Which solvable potential comes closest to the field of a Gaussian charge?

In the continuum in three dimensions, H = −½∇² + V(r) in atomic units, with V(r) = −erf(3r)/r. With n radial nodes, bound the levels (n = 0, ℓ = 3), (n = 1, ℓ = 2), (n = 0, ℓ = 4) and (n = 0, ℓ = 6) by pointwise comparison with solvable potentials. Errors, in brackets, are relative to the binding energy.

Bounds are rounded outwards (lower ones down, upper ones up). Errors and the gap come from the printed numbers; errors marked "under" are worst cases, rounded up.

Let U be V plus the centrifugal term. If U − W ≥ c everywhere, min–max puts each level above c plus W's level, and U − W ≤ c puts it below. Each c is proved in interval arithmetic, for rounded parameters. Only some of the forms tried are listed. On each side the last is the best, leaving aside any that barely improves on a simpler one. Errors are measured from the middle of the node count's interval.

For n = 0, ℓ = 3, U = −erf(3r)/r + 6/r², and a validated node count gives −0.0312500001 < E < −0.0312499999.
- The Coulomb form, W = ½[s(s − 1)/r² − b/r], has the level ½[−b²/(2n + 2s)²]. With s = 4 and b = 2: W = 6/r² − 1/r and U − W ≥ 0, tightest at r = ∞. Adding ½[−(2/8)²] ≈ −0.031250000000 gives E ≥ −0.03125000000 (under 4×10⁻⁷%).
- From below, the search found no gain from moving s away from 4 in the Coulomb form.
- The oscillator form, W = ½[s(s − 1)/r² + b²r²], has the level ½[b(4n + 2s + 1)]. With s = 4 and b = 0.0111: W = 6/r² + 0.000061605r² and U − W ≤ −0.07464, tightest at r ≈ 20. Adding ½[0.0111·9] ≈ 0.04995 gives E ≤ −0.0246 (21%).
- Kratzer, with s = 4.03 and b = 2.03: W = 6.10545/r² − 1.015/r and U − W ≤ 0.0005335, tightest at r ≈ 14. Adding ½[−(2.03/8.06)²] ≈ −0.0317170 gives E ≤ −0.031183 (0.21%).
The gap is 0.21%. At the radii below, the best lower curve is within 10⁻¹² of U. This is how far the other lies from it:
r | 7.9 | 12 | 17 | 24 | 32
probability inside r | 2% | 15% | 48% | 85% | 98%
Kratzer, above | 0.000324 | 0.000016 | 0.000016 | 0.000092 | 0.000168

For n = 1, ℓ = 2, U = −erf(3r)/r + 3/r², and a validated node count gives −0.0312499853 < E < −0.0312499851.
- Coulomb, with s = 3 and b = 2: W = 3/r² − 1/r and U − W ≥ 0, tightest at r = ∞. Adding ½[−(2/8)²] ≈ −0.0312500000 gives E ≥ −0.031250000 (0.000047%).
- Oscillator, with s = 3 and b = 0.006: W = 3/r² + 0.000018r² and U − W ≤ −0.04952, tightest at r ≈ 30. Adding ½[0.006·11] ≈ 0.03300 gives E ≤ −0.0165 (47%).
- Kratzer, with s = 3.04 and b = 2.03: W = 3.1008/r² − 1.015/r and U − W ≤ 0.000559, tightest at r ≈ 13. Adding ½[−(2.03/8.08)²] ≈ −0.031560 gives E ≤ −0.03100 (0.80%).

For n = 0, ℓ = 4, U = −erf(3r)/r + 10/r², and a validated node count gives −0.0200000001 < E < −0.0199999999.
- Coulomb, with s = 5 and b = 2: W = 10/r² − 1/r and U − W ≥ 0, tightest at r = ∞. Adding ½[−(2/10)²] ≈ −0.020000000000 gives E ≥ −0.02000000000 (under 5×10⁻⁷%).
- Kratzer, with s = 5 and b = 2: W = 10/r² − 1/r and U − W ≥ 0, tightest at r = ∞. Adding ½[−(2/10)²] ≈ −0.020000000000 gives E ≥ −0.02000000000 (under 5×10⁻⁷%).
- Oscillator, with s = 5 and b = 0.00611: W = 10/r² + 0.00001866605r² and U − W ≤ −0.05013, tightest at r ≈ 30. Adding ½[0.00611·11] ≈ 0.03361 gives E ≤ −0.0165 (18%).
- Kratzer, with s = 5.02 and b = 2.01: W = 10.0902/r² − 1.005/r and U − W ≤ 0.0000693, tightest at r ≈ 36. Adding ½[−(2.01/10.04)²] ≈ −0.0200399 gives E ≤ −0.019970 (0.15%).

For n = 0, ℓ = 6, U = −erf(3r)/r + 21/r², and a validated node count gives −0.0102040817 < E < −0.0102040816.
- Coulomb, with s = 7 and b = 2: W = 21/r² − 1/r and U − W ≥ 0, tightest at r = ∞. Adding ½[−(2/14)²] ≈ −0.010204081633 gives E ≥ −0.01020408164 (under 6×10⁻⁷%).
- Oscillator, with s = 7 and b = 0.00242: W = 21/r² + 0.0000029282r² and U − W ≤ −0.02703, tightest at r ≈ 56. Adding ½[0.00242·15] ≈ 0.01815 gives E ≤ −0.0088 (14%).
- Kratzer, with s = 7.02 and b = 2.01: W = 21.1302/r² − 1.005/r and U − W ≤ 0.00004801, tightest at r ≈ 52. Adding ½[−(2.01/14.04)²] ≈ −0.01024774 gives E ≤ −0.0101997 (0.043%).

By these comparisons, the step from (n = 0, ℓ = 3) up to (n = 1, ℓ = 2) is between −0.00007 and 0.00025, which leaves their order open.